The spin of four strongly repelling electrons on a complete bipartite graph of 4 and 5 sites

The nine sites have one orbital each, and the 20 bonds are 4–5, 1–5, 1–6, 1–7, 1–8, 1–9, 2–5, 2–6, 2–7, 2–8, 2–9, 3–5, 3–6, 3–7, 3–8, 3–9, 4–6, 4–7, 4–8 and 4–9. The Hamiltonian is H = −t Σ hᵢⱼ + U Σ nᵢ↑nᵢ↓, where hᵢⱼ = Σσ (c†ᵢσ cⱼσ + h.c.) hops along a bond. Here t = 1, so energies are in units of t.

This finite Hubbard model holds four electrons, and E(S) is its lowest energy with total spin S. Which spin does the ground state have at large U, and from which U on can that be proved?

Each U that suffices for the proof is rounded up, as are bounds marked ≤. Ratios come from the printed numbers.

The one-electron levels are ±4.47214 and 0 (seven times). The fully polarized state fills the lowest four, for an energy of −4.4721 at any U. Let T be the hopping, P project on states with no doubly occupied site, and Q = 1 − P. At U = ∞ only PTP is left.

S | multiplets in P | in Q | lowest of T | lowest of PTP
0 | 252 | 288 | −8.9443 | −6.9282
1 | 378 | 252 | −8.9443 | −6.7773
2 | 126 | 0 | −4.4721 | −4.4721

The singlet wins at U = ∞, and since that state feels no repulsion, its energy E* ≈ −6.9282 is an upper bound at every U. For another spin, let γ be the height of PTP above E*, and κ the depth of T below E*, so that Q(H − E*)Q ≥ U − κ. With B = QTP, the Schur complement shows that this spin lies above E* once U > κ + ‖B(PTP − E*)⁻¹B†‖, and more crudely once U > κ + ‖B‖²/γ. For S = 1 the crude value is about 2.0161 + 25.51/0.1509. Keeping all of QHQ gives the exact U at which the spin passes E*. Each value is rounded up and verified (0.2 s in all), and covers every larger U. S = 2 has no states in Q, and stays above E*.

S | κ | γ | ‖B‖² | U that suffices: crude | with the resolvent | with all of QHQ
1 | 2.0161 | 0.1509 | 25.51 | 172 | 76.7 | 69.9

So the ground state is a singlet for every U ≥ 69.9. The crude test asks for 2.5 times that, and the resolvent for 1.10 times. The singlet's own energy is lower at finite U, and an upper bound found at one U holds for all smaller U. Using it in place of E* extends the proof a step at a time.

from U | E(0) ≤ | first other spin to reach it | proved down to U
69.9 | −7.0823 | 1 | 32.8
32.8 | −7.2339 | 1 | 20.6
20.6 | −7.3791 | 1 | 14.6
14.6 | −7.5153 | 1 | 11.1
11.1 | −7.6397 | 1 | 8.79
8.79 | −7.7543 | 1 | 7.19
7.19 | −7.8571 | 1 | 6.03
6.03 | −7.9485 | 1 | 5.16

Together these prove S = 0 for all U ≥ 5.16, where we stop. Uncertified values of E(S) − E*, for the spins that depend on U, are:

U | S = 0 | S = 1
2 | −1.533 | −1.505
5 | −1.117 | −1.038
10 | −0.762 | −0.640
20 | −0.462 | −0.316
50 | −0.210 | −0.056
100 | −0.110 | 0.044
200 | −0.056 | 0.097

Other electron numbers N < 9 go the same way, where no spin has over 2600 multiplets.

N | E* | other S | κ | γ | ‖B‖² | U with the resolvent | with all of QHQ
2 | −7.8740 (S = 0) | 1 | −3.4019 | 3.4019 | 0.00 | 0 | 0
3 | −7.3714 (S = 1/2) | 3/2 | −2.8993 | 2.8993 | 0.00 | 0 | 0
5 | −6.3326 (S = 1/2) | 3/2 | 2.6117 | 0.0561 | 30.00 | 194 | 188
5 | the same | 5/2 | −1.8605 | 1.8605 | 0.00 | 0 | 0